Three protons and four neutrons in the 0f7/2 shell with an attraction in J = 3 pairs alone: bounds on the lowest I = 19/2, T = 1/2 level

Three protons and four neutrons occupy one j = 7/2 orbit, a finite basis of 16 states. In MeV,
H = −n₃,
where n_J counts the pairs of angular momentum J = 0, …, 7 (isospin 1 for even J, 0 for odd). The lowest level thus has as many J = 3 pairs as its quantum numbers permit. Bound E, the lowest of the twelve levels with total spin I = 19/2 and isospin T = 1/2.

Bounds are rounded outwards (lower ones down, upper ones up), and the certificate's collected terms down. Gaps and percentages come from the printed numbers.

⟨H⟩ depends only on the mean n_J ≥ 0, so minimizing it under any conditions that every state obeys bounds E from below. There are 7·6/2 = 21 pairs, so E ≥ 21·(−1) = −21. Written as a sum over pairs, T² fixes Y = n₀ + n₂ + n₄ + n₆ at T(T + 1)/2 + 3·7·5/8 = 27/2. Likewise I² fixes X = 2 n₁ + 6 n₂ + 12 n₃ + 20 n₄ + 30 n₅ + 42 n₆ + 56 n₇ at I(I + 1) + 7·5·j(j + 1) = 399/4 + 2205/4 = 651. These sum rules give −7.50, at n₃ = 15/2, n₄ = 3/11 and n₆ = 291/22.

The square of the rank-k multipole operator (k = 2, …, 7) can't be negative. Recoupled into pairs, it is G_k = 7 + 2 Σ R_k(J) n_J ≥ 0, with R_k(J) = −8(−1)^J{7/2 7/2 J; 7/2 7/2 k} (a 6j symbol). The isovector one (k ≥ 1) is G′_k = 21 + 2 (Σ_(J even) − 3 Σ_(J odd)) R_k(J) n_J ≥ 0. The SO(5) quasi-spin Casimir gives n₀ = [(7 − v)(15 − v)/4 + t(t + 1) − 3/4]/8 at seniority v and reduced isospin t. State counting allows (v, t) = (3, 1/2), (5, 3/2), (5, 1/2) and (7, 1/2), with n₀ = 3/2, 1, 5/8 and 0, so n₀ ≤ 3/2.

Of these 14 inequalities the minimum violates five. Each step imposes the violated one that raises the bound most. Only the closest runners-up are named, and bounds come from the unrounded minima.
1. G₄ = 7 + (1386 n₀ + 506 n₁ − 462 n₂ − 606 n₃ + 154 n₄ + 618 n₅ − 462 n₆ + 98 n₇)/693 is −8.32 there. Imposing G₄ ≥ 0 gives E ≥ −5.36, at n₀ ≈ 2.392, n₃ ≈ 5.353, n₆ ≈ 11.108 and n₇ ≈ 2.147. In its place, G′₃ (which was −11) would give −5.49, G′₆ (which was −3.0) would give −7.01 and G₂ (which was −1.3) would give −7.26.
2. G′₃ = 21 − (462 n₀ − 858 n₁ + 22 n₂ + 558 n₃ − 202 n₄ − 18 n₅ + 238 n₆ + 294 n₇)/231 is −10.9 there. Imposing G′₃ ≥ 0 gives E ≥ −4.76, at n₀ ≈ 0.670, n₃ ≈ 4.76, n₄ ≈ 4.48, n₆ ≈ 8.35 and n₇ ≈ 2.74. In its place, n₀ ≤ 3/2 would give −5.05, G₃ (which was −4.0) would give −5.12 and G₅ (which was −0.60) would give −5.25.
3. G₅ = 7 − (6006 n₀ + 286 n₁ − 3146 n₂ + 78 n₃ + 2678 n₄ − 2178 n₅ + 742 n₆ − 98 n₇)/3003 is −0.43 there. Imposing G₅ ≥ 0 gives E ≥ −4.72, at n₀ ≈ 0.651, n₃ ≈ 4.71, n₄ ≈ 4.22, n₅ ≈ 0.327, n₆ ≈ 8.63 and n₇ ≈ 2.46.
Now all 14 hold. For a certificate, subtract the conditions with rounded multipliers, collect terms, and give all 21 pairs the lowest coefficient:
H ≥ H − 0.3056 G₄ − 0.05344 G′₃ − 0.09614 G₅ − 0.4591 (Y − 27/2) − 0.01416 (X − 651)
≥ 11.4815 − 0.7712 n₀ − 0.4408 n₁ − 0.4360 n₂ − 0.7711 n₃ − 0.7713 n₄ − 0.7713 n₅ − 0.7713 n₆ − 0.7713 n₇
≥ 11.4815 − 21·0.7713 ≥ −4.72.
Leaving out one group at a time, the linear program falls to −5.45 without the even-rank G_k, to −5.01 without the G′_k and to −4.76 without the odd-rank G_k, and can spare seniority.

Trial states in this sector bound E from above. One of greatest G₂, with n_J ≈ 0.85, 0.76, 3.10, 1.02, 3.12, 1.31, 6.42, 4.41, gives E ≤ −1.01. The best I = 19/2, T = 1/2 vector in 50 determinants (10 ms), with n_J ≈ 0.46, 0.42, 1.50, 2.49, 3.86, 1.75, 7.69, 2.84, gives E ≤ −2.49. The best vector's excess of 2.23 MeV over −4.72 comes from the certificate's terms (multiplier times value in the unrounded state), led by 0.3056·2.74 for G₄ (38%), 0.3353·1.50 for n₂ (23%), 0.05344·7.48 for G′₃ (18%), 0.09614·3.57 for G₅ (15%) and 0.3305·0.425 for n₁ (6%).

For O of the form a†a†a† (T1) or a†a†a (T2), the three-body terms of O†O + OO† ≥ 0 cancel, which leaves 37 matrix conditions on the n_J, of size ≤ 8. Step 3 violates 18, above all T2 at rank 3/2 and isospin 1/2. That one implies 33 n₀ + 100 n₁ + 73 n₂ − 40 n₃ + 11 n₄ + 101 n₅ − 31 n₆ + 9 n₇ ≥ 0, where step 3 has −333, and this cut alone gives −3.50. With all 37, a minimum (uncertified) has n_J ≈ 0.49, 0.27, 1.21, 2.97, 3.36, 2.02, 8.44, 2.24.
conditions | E ≥ | gap | time
sum rules | −7.50 | 486% | <1 ms
linear program | −4.72 | 217% | 1 ms
+ T1 | −3.82 | 129% | 20 ms
+ T2 | −2.98 | 48% | 50 ms
Gaps to the upper bound are shares of the 1.03 MeV of binding below −1.46, the mean energy of all T = 1/2 states. So −2.98 ≤ E ≤ −2.49 MeV, with the lower bound from the T2 row, whose own certificate isn't printed.

For 7 nucleons and I = 19/2, each isospin has its own value of Y, and so its own two lower bounds and upper bound:
T | levels | linear program | + T1, T2 | E ≤
1/2 | 12 | −4.72 | −2.98 | −2.49
3/2 | 6 | −4.03 | −2.23 | −1.55
5/2 | 1 | −2.06 | −0.95 | −0.37
This proves that T = 1/2 lies lowest, by at least 0.26 MeV.